A Schur complement for hard-core bosons on a square antiprism

The bonds ⟨ij⟩ are 1–2, 1–3, 1–7, 1–8, 2–3, 2–4, 2–8, 3–4, 3–5, 4–5, 4–6, 5–6, 5–7, 6–7, 6–8, 7–8. N bosons, at most one to a site, have H = Σ [V nᵢnⱼ − t(bᵢ†bⱼ + bⱼ†bᵢ)]. Enclose the lowest eigenvalue E₀ for
  (a) N = 3; t = 1; V = 6
  (b) N = 3; t = 1; V = 2
  (c) N = 3; t = 1; V = 1

Bounds, including intermediate ones, are rounded outwards (lower ones down, upper ones up). Percentages come from the rounded numbers as printed.

(a) No off-diagonal element is positive, so by Perron–Frobenius some ground state is nonnegative and has every symmetry. Up to the site permutations (1 2 3 4 5 6 7 8) and (1 3)(4 8)(5 7), the amplitudes (with their weights) are ψ₁ on 11100000 (8), ψ₂ on 11010000 (16), ψ₃ on 11001000 (16), ψ₄ on 10101000 (8), ψ₅ on 10100100 (8). The weight w counts the configurations that share an amplitude. H is symmetric for the squared norm Σ wψ², and ⟨H⟩ = Σ wψ(Hψ)/Σ wψ². On the amplitudes, H acts as
  (Hψ)₁ = 18ψ₁ − 4ψ₂ − 2ψ₃
  (Hψ)₂ = −2ψ₁ + 11ψ₂ − 3ψ₃ − ψ₄ − ψ₅
  (Hψ)₃ = −ψ₁ − 3ψ₂ + 3ψ₃ − ψ₄ − 2ψ₅
  (Hψ)₄ = −2ψ₂ − 2ψ₃ + 10ψ₄ − 2ψ₅
  (Hψ)₅ = −2ψ₂ − 4ψ₃ − 2ψ₄ + 4ψ₅

Single out ψ₃, which has the lowest diagonal entry. Call its index a, and write Hₐₖ for the coefficient of ψₖ in (Hψ)ₐ. The block Q of the other amplitudes has no positive off-diagonal element. So for any positive vector u, it exceeds the diagonal matrix of the ratios dₖ = (Qu)ₖ/uₖ by a sum of squares. Eliminating those amplitudes then proves H ≥ E, if E is below every dₖ and Σₖ HₐₖHₖₐ/(dₖ − E) ≤ Hₐₐ − E. With u = (1, …, 1) the ratios are 14, 7, 6, 0, and E = −2.22 passes:
  2/(14 + 2.22) + 9/(7 + 2.22) + 2/(6 + 2.22) + 8/(0 + 2.22) ≤ 4.9464 ≤ 3 + 2.22 = 5.22.

With u = (3, 5, 5, 12) the ratios are 34/3, 32/5, 16/5, 7/3, and E = −1.13 passes:
  2/(34/3 + 1.13) + 9/(32/5 + 1.13) + 2/(16/5 + 1.13) + 8/(7/3 + 1.13) ≤ 4.1275 ≤ 3 + 1.13 = 4.13.

For an upper bound, ψ = (3, 6, 15, 7, 16) has Hψ = (0, −8, −15, −4, −22) and ⟨H⟩ = (−768 − 3600 − 224 − 2816)/(72 + 576 + 3600 + 392 + 2048) = −463/418 ≤ −1.1076. Second-order perturbation theory, Hₐₐ − Σₖ HₐₖHₖₐ/(Hₖₖ − Hₐₐ), gives 3 − 2/15 − 9/8 − 2/7 − 8 ≈ −6.544, provably too low.

Hence −1.13 ≤ E₀ ≤ −1.1076, a gap of 0.32% of the trial energy's depth below the best unsymmetrized configuration (at 6). Numerically (uncertified) E₀ ≈ −1.1135, so the lower bound has 74% of the slack.

(b) Now
  (Hψ)₁ = 6ψ₁ − 4ψ₂ − 2ψ₃
  (Hψ)₂ = −2ψ₁ + 3ψ₂ − 3ψ₃ − ψ₄ − ψ₅
  (Hψ)₃ = −ψ₁ − 3ψ₂ − ψ₃ − ψ₄ − 2ψ₅
  (Hψ)₄ = −2ψ₂ − 2ψ₃ + 2ψ₄ − 2ψ₅
  (Hψ)₅ = −2ψ₂ − 4ψ₃ − 2ψ₄

Single out ψ₃. With u = (1, …, 1) the ratios are 2, −1, −2, −4, and E = −6.51 passes:
  2/(2 + 6.51) + 9/(−1 + 6.51) + 2/(−2 + 6.51) + 8/(−4 + 6.51) ≤ 5.4992 ≤ −1 + 6.51 = 5.51.

With u = (3, 5, 6, 9) the ratios are −2/3, −6/5, −8/3, −22/9, and E = −6.05 passes:
  2/(−2/3 + 6.05) + 9/(−6/5 + 6.05) + 2/(−8/3 + 6.05) + 8/(−22/9 + 6.05) ≤ 5.0372 ≤ −1 + 6.05 = 5.05.

For an upper bound, ψ = (4, 6, 10, 7, 11) has Hψ = (−20, −38, −61, −40, −66) and ⟨H⟩ = (−640 − 3648 − 9760 − 2240 − 5808)/(128 + 576 + 1600 + 392 + 968) = −1381/229 ≤ −6.0305. Second-order perturbation theory gives −1 − 2/7 − 9/4 − 2/3 − 8 ≈ −12.202, provably too low.

Hence −6.05 ≤ E₀ ≤ −6.0305, a gap of 0.24% of the trial energy's depth below the best unsymmetrized configuration (at 2). Numerically E₀ ≈ −6.0356, so the lower bound has 74% of the slack.

(c) Now
  (Hψ)₁ = 3ψ₁ − 4ψ₂ − 2ψ₃
  (Hψ)₂ = −2ψ₁ + ψ₂ − 3ψ₃ − ψ₄ − ψ₅
  (Hψ)₃ = −ψ₁ − 3ψ₂ − 2ψ₃ − ψ₄ − 2ψ₅
  (Hψ)₄ = −2ψ₂ − 2ψ₃ − 2ψ₅
  (Hψ)₅ = −2ψ₂ − 4ψ₃ − 2ψ₄ − ψ₅

Single out ψ₃. With u = (1, …, 1) the ratios are −1, −3, −4, −5, and E = −7.71 passes:
  2/(−1 + 7.71) + 9/(−3 + 7.71) + 2/(−4 + 7.71) + 8/(−5 + 7.71) ≤ 5.7001 ≤ −2 + 7.71 = 5.71.

With u = (5, 7, 8, 11) the ratios are −13/5, −22/7, −9/2, −41/11, and E = −7.4 passes:
  2/(−13/5 + 7.4) + 9/(−22/7 + 7.4) + 2/(−9/2 + 7.4) + 8/(−41/11 + 7.4) ≤ 5.3987 ≤ −2 + 7.4 = 5.4.

For an upper bound, ψ = (4, 6, 9, 7, 10) has Hψ = (−30, −46, −67, −50, −72) and ⟨H⟩ = (−960 − 4416 − 9648 − 2800 − 5760)/(128 + 576 + 1296 + 392 + 800) = −2948/399 ≤ −7.3884. Second-order perturbation theory gives −2 − 2/5 − 3 − 1 − 8 = −14.4, provably too low.

Hence −7.4 ≤ E₀ ≤ −7.3884, a gap of 0.14% of the trial energy's depth below the best unsymmetrized configuration (at 1). Numerically E₀ ≈ −7.3927, so the lower bound has 63% of the slack.